Four spin-polarized fermions on Haldane's sphere at 2l = 15 with dipolar repulsion

N = 4 spin-polarized fermions share the 16 orbitals of one Landau level on a sphere, a finite shell with l = 15/2. That is the value 2l = 5 N − 5 of Laughlin's ν = 1/5 state. With n_m the number of pairs of angular momentum 2l − m (m odd), and Haldane's pseudopotentials V_m as coefficients,
H = 2.5958 n₁ + 0.3602 n₃ + 0.1763 n₅ + 0.1173 n₇ + 0.0906 n₉ + 0.0769 n₁₁ + 0.0698 n₁₃ + 0.0672 n₁₅.
These are the rounded values for 10/r³ in the n = 0 Landau level, with r the chord in magnetic lengths ℓ and radius √(15/2). There is no neutralizing background. Bound the ground-state energy E.

Bounds are rounded outwards (lower ones down, upper ones up), and the certificate's constant down. Gaps come from the printed numbers, and the shares of the excess are rounded to sum to 100%.

The 8 numbers n_m ≥ 0 sum to 6. Spread evenly over the pair states they give 4.613, the mean energy of all 1,820 states. The occupations 1000000110000001 of the L_z orbitals give E ≤ 1.710. An unrestricted determinant (40 ms) gives E ≤ 1.147. The best vector in 86 occupation states (9 ms) gives E ≤ 0.858. Gaps to the best upper bound are given as shares of the 3.755 gained below that mean.

Minimizing ⟨H⟩ over mean n_m, under conditions that every state obeys, bounds E from below. The rank-k density multipole has the square G_k = 4 + 2 Σ R_k(m) n_m ≥ 0, where the 6j symbol in R_k(m) = 16(−1)^m{15/2 15/2 15−m; 15/2 15/2 k} makes it a polynomial in x = (15 − m)(16 − m)/127.5 − 1: R₁ = x, R₂ = (255 x² + 2 x − 85)/168.
With G₁ alone, the minimum 0.824 has n₅ = 39/19 and n₇ = 75/19, where R₁ ≈ −0.137, −0.435 and G₁ = 0. Dually, with rounded multipliers, every V_m ≥ 0.2034 + 0.1980 R₁, and Σ R_k n_m ≥ −2, so E ≥ 6·0.2034 − 2·0.1980 ≥ 0.824.
Each row gives the bound, and the multipole that its minimum violates most, both from unrounded n_m.
conditions | E ≥ | gap | worst multipole | time
G_k, k ≤ 1 | 0.824 | 0.91% | all ≥ 0 | <1 ms

A rounded certificate for the full linear program subtracts
0.099 G₁
from H, leaving the constant −0.3960 and pair energies ≥ 0.2034. So E ≥ 6·0.2034 − 0.3960 ≥ 0.824. The best trial state's excess of 0.034 over that sits, by unrounded values, in n₉ (41%), n₁₁ (26%), n₁₃ (14%), n₃ (11%) and n₁₅ (8%).

For cubic O, O†O + OO† has no three-body part, so it constrains the n_m too. Its positivity for O = a†a†a† (T1: 18 blocks up to 3×3, 20 ms) leaves the bound as it is. Adding O = a†a†a (T2: 22 blocks up to 8×8, 60 ms) gives 0.846 (gap 0.32%). In all, 0.846 ≤ E ≤ 0.858, with the lower bound from the run with T2, whose own certificate isn't printed.

The mean n_m at each optimum, and the structure factor from all the unrounded n_m (uncertified):
m | x | spread evenly | linear program | + T1, T2 | best trial
1 | 0.65 | 1.45 | 0 | 0.00 | 0.00
3 | 0.22 | 1.25 | 0 | 0.00 | 0.03
5 | −0.14 | 1.05 | 2.05 | 2.90 | 3.02
7 | −0.44 | 0.85 | 3.95 | 2.12 | 1.95
9 | −0.67 | 0.65 | 0 | 0.88 | 0.66
11 | −0.84 | 0.45 | 0 | 0.11 | 0.21
13 | −0.95 | 0.25 | 0 | 0.00 | 0.08
15 | −1.00 | 0.05 | 0 | 0.00 | 0.04
G_k/4 for k = 1, …, 12, linear program: 0, 0.07, 2.09, 1.04, 0.27, 1.33, 1.26, 0.67, 1.14, 1.26, 0.48, 0.11.
+ T1, T2: 0.00, 0.17, 1.86, 1.13, 0.58, 0.91, 1.16, 1.23, 1.03, 0.74, 0.54, 0.45.
Best trial: 0.00, 0.22, 1.73, 1.25, 0.55, 0.87, 1.20, 1.24, 1.00, 0.74, 0.48, 0.46.

Adding ⟨H⟩ ≤ 0.858 and extremizing each quantity proves that every ground state has ⟨n₁⟩ ≤ 0.01, ⟨n₃⟩ ≤ 0.12, 6.59 ≤ ⟨G₃⟩ ≤ 7.52 and G₁ ≤ 0.0944. As L(L + 1) = 63.75 G₁, its angular momentum is L ≤ 2, out of a possible 24.